Weighted clusters for the mixed-field Ising antiferromagnet on the bilayer J₁–J₂ honeycomb lattice, J = (1, 1, 1), g = 10, h = 3.5

Spins 1/2 with Pauli matrices X, Y, Z sit on the infinite bilayer J₁–J₂ honeycomb lattice. Its 2D cell has four sites (A1 to A4), and A2(−1,0) is A2 shifted by (−1,0) cells. Each cell's 20 bonds form three symmetry classes:
class 1, J₁ = 1: A1–A2, A1–A2(−1,0), A1–A2(0,−1), A3–A4, A3–A4(1,0), A3–A4(0,1) (in a layer, making separate nets)
class 2, J₂ = 1: A1–A1(1,0), A1–A1(0,1), A1–A1(1,−1), A2–A2(1,0), A2–A2(0,1), A2–A2(1,−1), A3–A3(1,0), A3–A3(0,1), A3–A3(1,−1), A4–A4(1,0), A4–A4(0,1), A4–A4(1,−1) (in a layer, making separate nets)
class 3, J₃ = 1: A1–A4, A2–A3 (rungs, making dimers)
H = Σ J ZᵢZⱼ − h Σ Xᵢ − g Σ Zᵢ counts each bond once, with g = 10 and h = 3.5. Bound the ground-state energy per site, e.

Bounds are rounded outwards (lower ones down, upper ones up). Gaps and percentages come from the printed numbers.

Let z₁, z₂, z₃ be the means of ⟨ZZ⟩ over each class, x that of ⟨X⟩ over the sites and m that of ⟨Z⟩ over the sites. Then e = 1.5 z₁ + 3z₂ + 0.5 z₃ − 3.5 x − 10m. A site's X term anticommutes with its half of its bonds plus its Z term, of norm 15. Their squares add, so e ≥ −√(3.5² + 15²) ≥ −15.4030.

Any state bounds e from above. These repeat a unit along the given cell vectors, perhaps with commuting or disjoint gates on top, so that interval arithmetic can evaluate them on the infinite lattice.
optimized unit | repeated by | e ≤
four unentangled spins | (1,0) (0,1) | −7.0542
four spins with 20 commuting gates exp(−iθSᶻSᶻ), one a bond, in local axes | (1,0) (0,1) | −7.1042
one 16-site cluster | (2,0) (0,2) | −7.0919
one 16-site cluster joined by four 4-site gates | (2,0) (0,2) | −7.1135

For Anderson's cluster bound, spread one cell's total couplings, 6 for z₁, 12 for z₂, 2 for z₃, −14 for x and −40 for m, over the matching terms in a cluster, to make an operator W. Averaged over its symmetry copies, ⟨W⟩ = 4e in the ground state, so e ≥ λ/4 for its lowest eigenvalue λ. The weights can be tuned, and other terms added with weights that cancel over equivalent places, since neither changes that average. These are five of 34 clusters tried with tuned weights, each the best trade-off of bound and simplicity in its size range, except III, picked as a weaker contrast:
I, a triangle with three of its 17 neighbours: A1, A2, A1(1,0), A3, A2(0,−1), A2(1,−1)
II, a triangle with five of its 17 neighbours: A1, A2, A1(1,0), A3, A2(0,−1), A2(1,−1), A2(1,0), A2(−1,0)
III, a class-3 bond with six of its 18 neighbours: A1, A4, A2, A3, A2(−1,0), A2(0,−1), A3(−1,0), A3(0,−1)
IV, A1 with its ten neighbours: A1, A4, A2, A2(−1,0), A2(0,−1), A1(1,0), A1(−1,0), A1(0,1), A1(0,−1), A1(1,−1), A1(−1,1)
V, A1 with its ten neighbours and one further site: A1, A2, A2(−1,0), A2(0,−1), A1(−1,0), A1(0,−1), A2(−1,−1), A1(1,−1), A1(−1,1), A1(1,0), A1(0,1), A4

The table has certified lower bounds on e, with the number of free weights in brackets. The gap is from a row's best bound to the best trial state's energy, relative to that energy's magnitude, 7.1135.
cluster | sites | bonds by class | equal weights | tuned weights | added pair terms | added three-site terms | gap | seconds
I | 6 | 4+4+1 | −8.0415 | −7.2246 (9) | −7.2194 (25) | −7.2186 (71) | 1.5% | 0.4
II | 8 | 6+8+1 | −8.3540 | −7.1711 (14) | −7.1609 (48) | −7.1599 (190) | 0.65% | 27
III | 8 | 6+6+4 | −7.3459 | −7.2223 (3) | −7.2221 (8) | −7.2221 (22) | 1.5% | 0.4
IV | 11 | 9+15+1 | −8.5001 | −7.1434 (10) | −7.1361 (30) | −7.1358 (138) | 0.31% | 49
V | 12 | 11+17+1 | −8.3175 | −7.1423 (28) | not run | not run | 0.40% | 20
On IV, tuned weights close 98% of the gap from −8.5001, added pair terms 0.53% and added three-site terms 0.022%.

Number the sites of IV from 1 to 11. Each row's terms share its weight evenly.
for | terms | equal weight | mean in a ground state of that W | tuned weight
z₁ | 1–3, 1–4, 1–5 | 2 | −0.763 | 4.8
z₁ | 3–6, 3–8, 4–7, 4–11, 5–9, 5–10 | 4 | 0.696 | 1.2
z₂ | 1–6, 1–7, 1–8, 1–9, 1–10, 1–11 | 4.8 | −0.839 | 10.2
z₂ | 3–4, 3–5, 4–5 | 2.4 | 0.623 | 0.5
z₂ | 6–8, 7–11, 9–10 | 2.4 | 0.771 | 0.7
z₂ | 6–10, 7–9, 8–11 | 2.4 | 0.770 | 0.6
z₃ | 1–2 | 2 | −0.926 | 2
x | 1 | −14/11 | 0.309 | −10.8
x | 2 | −14/11 | 0.227 | −0.3
x | 3, 4, 5 | −42/11 | 0.594 | −0.9
x | 6, 7, 8, 9, 10, 11 | −84/11 | 0.470 | −2
m | 1 | −40/11 | −0.949 | −21.2
m | 2 | −40/11 | 0.974 | −1.7
m | 3, 4, 5 | −120/11 | 0.800 | −5.7
m | 6, 7, 8, 9, 10, 11 | −240/11 | 0.881 | −11.4
Equal weights let m be −0.949 on site 1 but 0.974 on the equivalent site 2. Tuning gives these two terms the weights −21 and −1.7, and both means become 0.645 in a mixture of the tuned W's lowest states. With these rounded weights, interval Cholesky factorization proves W ≥ −28.5761, so e ≥ −7.1441. The table's −7.1434 comes from a separate certificate, with the weights tuned to seven decimals.

That optimum still tells apart operators that the lattice makes equivalent. Added terms equalize the set below, the best of up to four tried, using three of the 20 further free weights.
added terms | mean beforehand | weight
Y₁Y₆, Y₁Y₈, Y₁Y₁₀, Y₁Y₇, Y₁Y₉, Y₁Y₁₁ | 0.057 | −1.55
Y₃Y₄, Y₄Y₅, Y₃Y₅ | 0.071 | 0.81
Y₇Y₁₁, Y₆Y₈, Y₉Y₁₀ | 0.082 | 0.88
Y₇Y₉, Y₆Y₁₀, Y₈Y₁₁ | 0.065 | −0.14
The 15 earlier weights are now 5.17, 0.83, 7.76, 2.19, 2.14, −0.09, 2, −11.01, −0.19, −1.04, −1.76, −20.03, −1.59, −8.05, −10.33. With this rounding, W ≥ −28.5557, so e ≥ −7.1390, a gain of 0.0051. The table's −7.1361 comes from a separate certificate, with all 30 free weights tuned to seven decimals.

The best lower bound is the table's entry for IV with added three-site terms, whose certificate isn't printed. So −7.1358 ≤ e ≤ −7.1135, which is 0.0593 to 0.0816 below the unentangled state's −7.0542.
uncertified mean | optimum of cluster IV | best trial state | difference × coefficient in e
z₁ | 0.3896 | 0.4063 | 0.0251
z₂ | 0.3854 | 0.4140 | 0.0858
z₃ | 0.3768 | 0.4035 | 0.0134
x | 0.7359 | 0.7373 | −0.0049
m | 0.6489 | 0.6586 | −0.0970
The last column adds up to 0.0224, which differs from cluster IV's gap of 0.0223 as its optimum's means are only approximate.

Retuning cluster IV, without added terms, at other values of h gives these bounds, beside some of its uncertified means:
h | e ≥ | x
0.5 | −5.2226 | 0.49
1.5 | −5.7804 | 0.61
2.5 | −6.4316 | 0.69
4.5 | −7.8985 | 0.77
5.5 | −8.6866 | 0.80
7.5 | −10.3362 | 0.84
Used as a trial state at another h, the original ground state has energy e + (−x)(h − 3.5), which can't be below that row's bound. Since e ≤ −7.1135, h = 4.5 gives x ≤ (−7.8985 + 7.1135)/(−1) ≤ 0.785 and h = 2.5 gives x ≥ (−6.4316 + 7.1135)/1 ≥ 0.681.